Bose–Bose mixture on the breathing kagome lattice at filling 1/2 + 1/2

Each site of the infinite breathing kagome lattice (up and down triangles share corners) holds any number of bosons a and b, with n = n_a + n_b. A site has 2 up bonds and 2 down bonds.
H = −Σ_up K_ij − 2 Σ_down K_ij + Σ u_i, with K_ij = a_i†a_j + b_i†b_j + h.c. and u = 2n_a(n_a − 1) + 2n_b(n_b − 1) − n_a n_b.
Bound e, the lowest energy per site at mean density ⟨n_a⟩ = 1/2 and ⟨n_b⟩ = 1/2.

Bounds and percentage ranges are rounded outwards (lower ends down, upper ends up). Gaps and other percentages come from the printed numbers.

Anderson's bound writes H as a sum of overlapping cluster Hamiltonians h, each at least its lowest level. A chemical potential handles the density: replacing u by v = u + 5n shifts e by 5. Each h conserves N = Σ n, so small N can be diagonalized (levels at or near the minimum are rounded down, to certified floors). For the tail of large N, h is bounded by a sum of one-site floors, since ±K_ij ≤ n_i + n_j, and minimizing over the composition gives u ≥ ¾n² − 2n.
An up bond has h = −K₁₂ + (1/6)(v₁ + v₂). On |a, b⟩, |ab, 0⟩ (symmetrized) it is [5/3, −2; −2, 3/2]. For N = 0…6 the lowest levels, with their (N_a, N_b), are 0, −0.167 (1, 0), −0.4185 (1, 1), −0.364 (2, 1), −0.393 (2, 2), −0.103 (3, 2), 0.103 (3, 3). For whole n the floor is 0.125n² − 0.5n ≥ 0.38n − 1.52 on each end, so h ≥ 0.38N − 3.04, which is at least −0.38 from N = 7 on.
A down bond has 2 times the h of an up bond.
So e ≥ −5 − 0.4185 − 0.837 ≥ −6.256.

Trial states bound e from above. The best Gutzwiller product of one-site states that was found has probabilities P(0), P(1), … ≈ 0.340, 0.396, 0.199, 0.055, 0.009, 0.001, <0.001, … with |⟨a⟩| = 0.70 and |⟨b⟩| = 0.70. From its unrounded amplitudes, on-site energy 0.349 and hopping −5.832 give e ≤ −5.483. Products of clusters of 2 sites, holding 1/6 of the up bonds and 1/3 of the down bonds, give −5.495.

In the table, a cluster's bonds first have equal weights within a class, each with its share of its ends. Then each u, n_a, n_b and bond gets its own weight. The chemical potential is optimized for every entry. Sectors up to the listed N are certified one by one, on symmetric states, which hold the lowest level by Perron–Frobenius. Gaps from the reweighted bounds to −5.495 are relative to T = 5.83, the size of the hopping energy in the cluster product.
clusters | sites | N ≤ | states in the largest sector | e ≥ (equal) | e ≥ (reweighted) | gap | seconds
bonds | 2, 2 | 18 | 50 | −6.256 | −6.256 | 13% | 2
pairs of adjacent bonds of one class | 3, 3 | 11 | 300 | −5.909 | −5.907 | 7.1% | 4
triangles | 3, 3 | 11 | 104 | −5.902 | −5.902 | 7.0% | 1

For the triangles, leaving the weights of n or of u unoptimized gives −5.902 or −5.902. With all weights free, also making equivalent sites agree on every P(n) up to n = 4 adds nothing visible. Thus −5.902 ≤ e ≤ −5.495, and the Gutzwiller bound is too high by 0.20% to 7.2% of T.

With the hopping scaled by s, using reweighted triangles:
s | e ≥ | Gutzwiller e ≤
1/4 | −1.539 | −1.297
1/2 | −2.957 | −2.621
3/4 | −4.422 | −4.035
5/4 | −7.390 | −6.948
3/2 | −8.881 | −8.422
2 | −11.870 | −11.387
As e is concave in s, the true hopping energy at s = 1 is at least (−11.87 + 5.495)/1 = −6.375 and at most (−5.495 + 1.539)/0.75 < −5.274.